The saturation field of the Hubbard model with correlated hopping on a two-dimensional net with pentagons, 7-rings and four sites per cell

Spin-½ electrons move on an infinite two-dimensional lattice with sites A, B, C and D in each cell. Each cell's bonds, with the far end's cell offset in brackets, are of four types:
  α: A–B, B–D(1,1)
  β: A–C, C–D
  γ: B–C(1,0)
  δ: B–B(1,1)
Coordination numbers are 2 for A and D, 5 for B, and 3 for C.

  H = Σ_bonds [−t T_ij + κ(X_ij + X_ji)] + Σ_sites U d_i,

with T_ij = Σ_σ (c†_iσ c_jσ + h.c.), n_i = n_i↑ + n_i↓, d_i = n_i↑ n_i↓ and X_ij = Σ_σ (c†_iσ c_jσ + h.c.) n_i,−σ. Here t = 1, κ = 0.2 and U = 1. There is n = 1 electron per site. A field adds −ω times the total Sᶻ. What is the least ω = ω_c at which the state with all spins up is a ground state?

Bounds are rounded outwards (lower ones down, upper ones up), and Lanczos's values of Δ up; a tiny safety margin can shift even round values. Percentages come from the printed bounds.

A lower bound on ω_c. The polarized state cannot hop, and is an eigenstate of H with energy 0 per site. If one flipped spin changes H by Δ, a dilute gas of them wins for ω < −Δ. Apply 4 S⁻_B − S⁻_C + S⁻_D, summed over the cells R with phase exp(ik·R) at k = (0, π). Lanczos's recursion from this state has the diagonal elements 0, 1, 14146/13289, ≈1.0666, ≈0.99463 and squared couplings 9.6, 26578/3375, ≈6.5917, ≈6.4730. Numbers marked ≈ are rounded from exact fractions, which the later steps use. Two vectors give Δ = 0.5 − √(0.25 + 9.6) ≤ −2.6384, and further ones −3.4852, −3.7878 and −3.9196.
A larger basis has every configuration, up to translation, that H reaches in a few steps from a flip within one site. With 108 of them, the lowest Δ is about −2.769 at k = (0, 0), −3.353 at (0, π/2), −3.843 at (0, π), −3.843 at (π/2, π/2), −2.977 at (2π/3, −2π/3), −3.640 at (2π/3, 2π/3), −3.416 at (π, π/2) and −3.016 at (π, π). At k = (π/2, π/2), the best of 144 values scanned, the proved bounds are:
steps | configurations | ω_c is at least
1 | 16 | 2.6575
2 | 46 | 3.5277
3 | 108 | 3.8431
4 | 204 | 3.9730
6 | 466 | 4.0720
8 | 828 | 4.1087
The flip can also fall apart. A hole at k = (0, π) changes H by at most −3.0664, and a distant down electron at k = (0, 0) by at most −1.0696, so ω_c ≥ 4.136, which is better.

An upper bound. Spread the terms of one cell of H − ωSᶻ − μ Σ n_i over equivalent places in a cluster operator h, or in several (I, II, …). The whole is then a positive sum of symmetric copies of these, so if all spins up is lowest in each, it is an exact ground state. The table has the least ω for which this was proved, with each type of term's total shared equally and with the shares optimized. In equal sharing, each of several clusters counts once for every symmetric copy that it has per cell. The equivalent sites are A ~ D. Sites are named by position, so B10 is site B of cell (1,0).
row | sites | bonds | equal weights | optimized | excess over 4.136 | seconds
(a) | A00 B00; A00 C00; B00 C10; B00 B11 | 1α; 1β; 1γ; 1δ | 7.516 | 4.917 | 19% | 0.2
(b) | A00 B00 C00; B00 C10 B11 | 1α 1β; 1γ 1δ | 5.629 | 4.860 | 18% | 0.2
(c) | B00 A11 B11 C11; A00 B00 C10 D11 | 1α 1β 1δ; 2α 1γ | 6.637 | 4.836 | 17% | 0.4
(d) | B00 B01 C11 D11; B00 A11 B11 C11 | 1α 1β 1γ; 1α 1β 1δ | 6.695 | 4.830 | 17% | 0.4
(e) | B00 C10 B11 C11 D11 | 1α 1β 1γ 1δ | 5.255 | 4.801 | 16% | 0.3
(f) | B00 B01 A11 B11 C11 | 1α 1β 1γ 1δ | 5.836 | 4.758 | 15% | 0.3
(g) | B00 B01 A11 B11 C11 D11 | 2α 2β 1γ 1δ | 5.553 | 4.456 | 7.7% | 0.6
(h) | A00 B00 C10 A11 B11 C11 D11 | 3α 2β 1γ 1δ | 4.830 | 4.473 | 8.1% | 4
(i) | A00 B00 B01 A11 B11 C11 D11 | 3α 2β 1γ 1δ | 5.561 | 4.443 | 7.4% | 3

Row (g), with sites numbered from 1 as listed, has bonds α 16 34, β 35 56, γ 25, δ 14. At ω = 4.46 and μ = 1.071, take
  h = −2(T_16 + T_34)/2 − 2(T_35 + T_56)/2 − T_25 − T_14 + 0.4(X_34 + X_61)/2 + 0.4(X_16 + X_43)/2 + 0.4(X_35 + X_65)/2 + 0.4(X_53 + X_56)/2 + 0.2 X_25 + 0.2 X_52 + 0.4(X_14 + X_41)/2 + 2(d_3 + d_6)/2 + 1.021(d_1 + d_4)/2 − 0.021 d_2 + d_5 − 2.142(n_3 + n_6)/2 − 0.993(n_1 + n_4)/2 − 0.078 n_2 − 1.071 n_5 − 8.92(Sᶻ_3 + Sᶻ_6)/2 − 3.791(Sᶻ_1 + Sᶻ_4)/2 − 0.669 Sᶻ_2 − 4.46 Sᶻ_5.
All spins up has −13.204. With Sᶻ lower by ½, 1, 3/2, … the lowest levels exceed that by about 0.001, 0.002, 0.002, 0.10, 1.26, 2.35, 4.01, 5.99, 8.71, 11.24, 14.53, 17.84. So ω_c ≤ 4.46. The table's 4.456 has a separate certificate, not shown, with less rounded coefficients.

Row (i) is best, and equal weights reach only 4.83. Result: 4.136 ≤ ω_c ≤ 4.443. So no larger complex can lie more than 0.307 per flip below the best of the trial states. The upper bound comes from row (i), by a separate certificate that is not shown.